Two strictly correlated electrons in a dome-shaped dot with a Gaussian core

In the continuous plane, two electrons have a density ρ that is the sum of a part ∝ exp(−r²), holding 0.5, and a part ∝ (1 − r²/36)² for r < 6, holding 1.5. Pairs at distance d repel with w = exp(−d/2)/d. V is the least mean repulsion of any plan, a joint distribution of the two positions with density ρ.

Bounds on the repulsion are rounded outwards (lower ones down, upper ones up). Gaps come from the printed numbers.

The distance is at most r₁ + r₂, with equality on opposite sides of the centre. Its mean is therefore at most ∫rρ ≈ 0.5·0.8862 + 1.5·(96/35) ≈ 4.557, and as w is falling and convex, V ≥ w(∫rρ) ≥ 0.0224. Convexity also makes it best to match small radii with large ones, since swapping partners brings two distances closer together whenever one pair has both larger radii. With N(r) the mean number within r, the optimal plan has N(r₁) = t and N(r₂) = 2 − t, for t uniform in (0, 1). The two radii meet at r = 2.15.

To bound its energy, cut t into K equal slices. Since w is convex, a pair's mean repulsion in a slice is at least w at its mean distance (Jensen), and at most the chord of w there, drawn across all distances that the positions' ranges allow (w at the least, if they are unbounded). For K = 5, with the chords from unrounded radii:
t | inner radius | outer radius | mean distance | repulsion ≥ | ≤
0 to 0.2 | 0 to 0.608 | 4.20 to ∞ | 0.3932 + 4.698 | 0.0154 | 0.0293
0.2 to 0.4 | 0.608 to 0.938 | 3.58 to 4.20 | 0.7748 + 3.874 | 0.0210 | 0.0224
0.4 to 0.6 | 0.938 to 1.28 | 3.08 to 3.58 | 1.11 + 3.32 | 0.0246 | 0.0259
0.6 to 0.8 | 1.28 to 1.69 | 2.61 to 3.08 | 1.48 + 2.84 | 0.0266 | 0.0282
0.8 to 1 | 1.69 to 2.15 | 2.15 to 2.61 | 1.91 + 2.38 | 0.0272 | 0.0290

Averaging over the slices, with the last upper bound standing for V in gap/V:
K | V ≥ | V ≤ | gap/V | time
1 | 0.0224 | 0.1595 | 595% | <0.01 s
2 | 0.0228 | 0.0471 | 105% | <0.01 s
5 | 0.02296 | 0.02696 | 17% | <0.01 s
20 | 0.02303 | 0.02337 | 1.5% | 0.03 s
100 | 0.0230371 | 0.0230603 | 0.10% | 0.1 s
500 | 0.02303745 | 0.02303937 | 0.0083% | 0.6 s

The dual certificate is the Kantorovich potential u, with u′(r) = w′(r + f), where f is the partner's radius, and u(∞) = 0. Then u(r₁) + u(r₂) − w(d) is greatest on the plan, where it equals 0.0955, so V = ∫ρu − 0.0955. Uncertified values:
r | N(r) | f | w(r + f) | u(r) | u(f)
0.13 | 0.010 | 5.40 | 0.0114 | 0.0947 | 0.0123
0.29 | 0.051 | 4.935 | 0.0140 | 0.0933 | 0.0163
0.52 | 0.152 | 4.38 | 0.0176 | 0.0907 | 0.0224
0.78 | 0.303 | 3.86 | 0.0212 | 0.0871 | 0.0296
1 | 0.438 | 3.482 | 0.0237 | 0.0836 | 0.0357
1.3 | 0.609 | 3.056 | 0.0260 | 0.0781 | 0.0434
1.6 | 0.759 | 2.705 | 0.0270 | 0.0723 | 0.0503
1.9 | 0.894 | 2.392 | 0.0272 | 0.0663 | 0.0565
2.3 | 1.066 | 1.99 | 0.0273 | 0.0583 | 0.0645
2.8 | 1.282 | 1.514 | 0.0268 | 0.0484 | 0.0740
3.6 | 1.607 | 0.927 | 0.0230 | 0.0337 | 0.0848
4.4 | 1.852 | 0.513 | 0.0175 | 0.0222 | 0.0908